A particle in a floor plan of 15 rectangles

· A · · · · ·
· B · · · · ·
C D E F G H I
J K L M N · ·
· O · · · · ·

The columns are 2, 2, 2, 2, 1, 4 and 2 wide, and the rows, from the top, 1, 2, 1, 3 and 4 high. Bound the lowest eigenvalue λ of the continuum −∇² in the lettered region, with ψ = 0 on its walls. Where is the coarse lower bound's slack?

Bounds are rounded outwards (lower ones down, upper ones up). Gaps come from the printed bounds.

Enlarging the region lowers λ, so the enclosing 15×11 box gives λ ≥ π²(1/225 + 1/121) ≥ 0.1254. Rounding it into a disc of the same area 56 also lowers it (Faber–Krahn), so λ ≥ 2.4048²π/56 ≥ 0.3244. Along a wall-to-wall chord of length ℓ, the kinetic energy is at least π²/ℓ² per unit probability. Summed over the axis-parallel chords through a point, 1/ℓ² is 1/225 + 1/121 = 346/27225 in D; 1/121 + 1/81 = 202/9801 in K; 1/225 + 1/16 = 241/3600 in C, E, F and G; 1/81 + 1/16 = 97/1296 in J, L, M and N; 1/121 + 1/4 = 125/484 in A, B and O; 1/225 + 1 = 226/225 in H and I. So λ ≥ 346π²/27225 ≥ 0.1254.

The inscribed 9×4 rectangle CDEFGJKLMN gives λ ≤ 97π²/1296 ≤ 0.7387. A better trial state mixes the normalized ground states of two rectangles, each extended by zero: u₁ on CDEFGJKLMN (9×4, level 0.7387) and u₂ on ABDKO (2×11, level 2.549). Where they overlap, (∫uᵢuⱼ, ∫∇uᵢ·∇uⱼ) is (0.378, 0.0771) for u₁u₂. These are rounded to the safe side, and ψ = 10u₁ + u₂ has ∫ψ² ≥ 108.56 and ∫|∇ψ|² ≤ 77.961, so λ ≤ 0.7182.

Hersch's method gives each shared edge its own number p, and adds p∫ψ² over that edge to the energy on one side and −p∫ψ² on the other, which changes nothing in total. Each rectangle then separates into intervals with these Robin coefficients at their ends (∞ at walls), and λ is at least the lowest rectangle's level. The table gives each interval's two coefficients and its ground state, with rounded constants and coordinates measured within the rectangle, and adds up the exact levels, each rounded down.

rectangle | x ends: ground state | y ends: ground state | level ≥
A | (∞, ∞): sin(πx/2) | (−1.54, ∞): sinh(1.34(1−y)) | 2.467 − 1.806 = 0.661
B | (∞, ∞): sin(πx/2) | (−1.35, 1.54): sinh(1.35(2−y) + 1.4) | 2.467 − 1.821 = 0.646
C | (∞, −0.7): sinh(0.570x) | (−0.66, ∞): sin(0.976(1−y)) | −0.326 + 0.953 = 0.627
D | (0.7, 0.37): cos(0.662x − 0.81) | (−0.47, 1.35): sin(0.435(1−y) + 0.31) | 0.437 + 0.189 = 0.626
E | (−0.37, 0.27): cosh(0.400(2−x) + 0.82) | (−0.72, ∞): sin(0.891(1−y)) | −0.161 + 0.794 = 0.633
F | (−0.27, 0.93): sin(0.234(2−x) + 0.25) | (−0.8, ∞): sin(0.759(1−y)) | 0.054 + 0.576 = 0.630
G | (−0.93, 3.04): sinh(0.653(1−x) + 0.22) | (−0.62, ∞): sin(1.03(1−y)) | −0.426 + 1.057 = 0.631
H | (−3.04, 3.04): exp(−3.04x) | (∞, ∞): sin(πy) | −9.242 + 9.869 = 0.627
I | (−3.04, ∞): sinh(3.04(2−x)) | (∞, ∞): sin(πy) | −9.242 + 9.869 = 0.627
J | (∞, −0.46): sin(0.243x) | (∞, 0.66): sin(0.762y) | 0.059 + 0.580 = 0.639
K | (0.46, 0.15): cos(0.510x − 0.73) | (1.35, 0.47): sin(0.604y + 0.42) | 0.260 + 0.364 = 0.624
L | (−0.15, 0.32): sin(0.182(2−x) + 0.52) | (∞, 0.72): sin(0.773y) | 0.033 + 0.598 = 0.631
M | (−0.32, 0.98): sin(0.107(2−x) + 0.11) | (∞, 0.8): sin(0.788y) | 0.011 + 0.620 = 0.631
N | (−0.98, ∞): sin(0.244(1−x)) | (∞, 0.62): sin(0.753y) | 0.059 + 0.567 = 0.626
O | (∞, ∞): sin(πx/2) | (∞, −1.35): sinh(1.35y) | 2.467 − 1.823 = 0.644

Hence λ ≥ 0.624, set by K. Subdividing tightens this. Each row below uses the optimal p on its grid for the lower bound, and Rayleigh–Ritz with piecewise biquadratic functions for the upper one. Graded parts grow as 1:3:5:… from both ends.

parts per side | numbers p | functions | lower | upper | gap/upper | time
1 | 18 | 37 | 0.629 | 0.676 | 7.0% | 9 ms
2 equal | 96 | 193 | 0.636 | 0.668 | 4.8% | 40 ms
4 equal | 432 | 865 | 0.648 | 0.664 | 2.4% | 70 ms
8 equal | 1824 | 3649 | 0.6553 | 0.6624 | 1.1% | 0.2 s
8 graded | 1824 | 3649 | 0.6586 | 0.6617 | 0.47% | 0.3 s
16 graded | 7488 | 14977 | 0.66066 | 0.66156 | 0.14% | 0.8 s

The certificate's 0.624 closes 89% of the gap between Faber–Krahn's 0.3244 and the upper bound 0.66156.

With undivided rectangles, the best p makes all 15 levels equal, and their Lagrange multipliers act as probabilities. On the best trial state the 15 inequalities have a total slack of 0.66156 − 0.629 ≈ 0.033. The shares, uncertified, are:

rectangle | multiplier | trial probability | slack
K | 40.1% | 38.5% | 46.1%
L | 29.1% | 30.8% | 5.9%
M | 8.3% | 9.9% | 0.3%
J | 8.6% | 8.0% | 3.3%
D | 6.5% | 5.9% | 30.9%
E | 3.2% | 3.3% | 3.4%
F | 0.8% | 1.0% | <0.1%
C | 1.0% | 0.9% | 1.7%
B | 0.9% | 0.6% | 4.0%
O | 1.1% | 0.6% | 4.0%
the other five together | 0.4% | 0.5% | 0.4%